The transverse-field Ising model on a tetrahedron with a dangling site on each vertex, at Γ = 3

With Pauli matrices on 8 sites, H = C − Γ Σ Xᵢ and C = Σ J ZᵢZⱼ over 10 bonds:
J = 2 on 1–2, 1–3, 1–4
J = 1 on 2–6, 3–7, 4–8
J = −1 on 1–5, 2–3, 2–4, 3–4
Bound the lowest energy E₀.

Bounds are rounded outwards (lower ones down, upper ones up), and the values g(b) are rounded down before they are summed. Errors come from the printed bounds.

C is least, −13, in 2 configurations, such as {2,3,4} down. So −13 − 8×3 = −37 ≤ E₀ ≤ −24, the energy with every X = 1. Give each site half of its bonds' energy, of size at most ½Σ|J|. Xᵢ anticommutes with that, so E₀ ≥ −4×√(3² + 0.5²) − 3×√(3² + 2.5²) − √(3² + 3.5²) ≥ −28.491.

No off-diagonal element is positive, so E₀ ≥ min Hψ/ψ over configurations, for any ψ > 0 (Barta). Take ψ = r^(C/2) with r = 0.843. If flipping site i raises C by 2bᵢ, then Hψ/ψ = Σ g(bᵢ) with g(b) = −b/2 − 3×0.843ᵇ, which is at least −4.408 at b = 7, −3.778 at 5, −3.298 at 3, −3.029 at 1, −3.059 at −1, −3.508 at −3, −4.547 at −5, −6.416 at −7. The worst configuration at each value of C:
C | configurations | down spins of the worst | Hψ/ψ
−13 | 2 | {2,3,4} | g(7) + 3g(5) + 4g(1) ≥ −27.858
−11 | 8 | {2,3,4,6} | g(7) + 2g(5) + g(3) + 3g(1) + g(−1) ≥ −27.408
−9 | 12 | {1,5,6} | g(7) + g(5) + 2g(3) + 2g(1) + 2g(−1) ≥ −26.958
−7 | 8 | {1,5} | g(7) + 3g(3) + g(1) + 3g(−1) ≥ −26.508
−5 | 8 | {1} | g(5) + 3g(3) + 4g(−1) ≥ −25.908
−3 | 24 | {2,3} | 3g(3) + 3g(1) + g(−1) + g(−5) ≥ −26.587
−1 | 44 | {2,3,5} | 2g(3) + 3g(1) + 2g(−1) + g(−5) ≥ −26.348
1 | 56 | {1,2,3,4} | 6g(1) + g(−1) + g(−7) ≥ −27.649
3 | 54 | {1,2,3,4,6} | 4g(1) + 3g(−1) + g(−7) ≥ −27.709
5 | 32 | {5,6} | 2g(1) + 5g(−1) + g(−7) ≥ −27.769
7 | 8 | {5} | 7g(−1) + g(−7) ≥ −27.829
So Barta's bound is E₀ ≥ −27.858.

The eigenvector certifies −26.31923 ≤ E₀ ≤ −26.31922. It has mean X ≈ 0.87, and weight ≈ 0.081 on the 2 minima of C. Optimized Barta and Rayleigh bounds, with sizes counted after symmetry, and errors from that upper end relative to the 2.31922 that it gains below −24:
  log ψ ∝ C (1 parameter): −27.848 (66%) and −26.260 (2.6%)
  a weight per bond (4 parameters): −27.242 (40%) and −26.275 (1.9%)
  + ZᵢZⱼ at distance 2 (7 parameters): −26.797 (21%) and −26.3131 (0.26%)
  + all ZᵢZⱼ (9 parameters): −26.662 (15%) and −26.3134 (0.25%)
  + any function of each bᵢ (15 parameters): −26.368 (2.1%) and −26.31910 (<0.01%)
Minimizing ⟨H⟩ subject only to ⟨O†O⟩ ≥ 0 needs no enumeration. It gives −26.541 (9.6%; 31 moments) with O spanned by 1 and single Paulis, −26.541 (9.6%; 52 moments) with bond ZZ too and −26.3229 (0.16%; 194 moments, 0.2 s) with all bond strings.

The two simple lower bounds at other fields, each retuned:
Γ | anticommutation ≥ | r | Barta ≥ | E₀ ≤
0.25 | −13.29 | 0.57 | −13.63 | −13.14
1 | −16.19 | 0.704 | −16.43 | −15.06
10 | −81.57 | 0.9495 | −81.10 | −80.53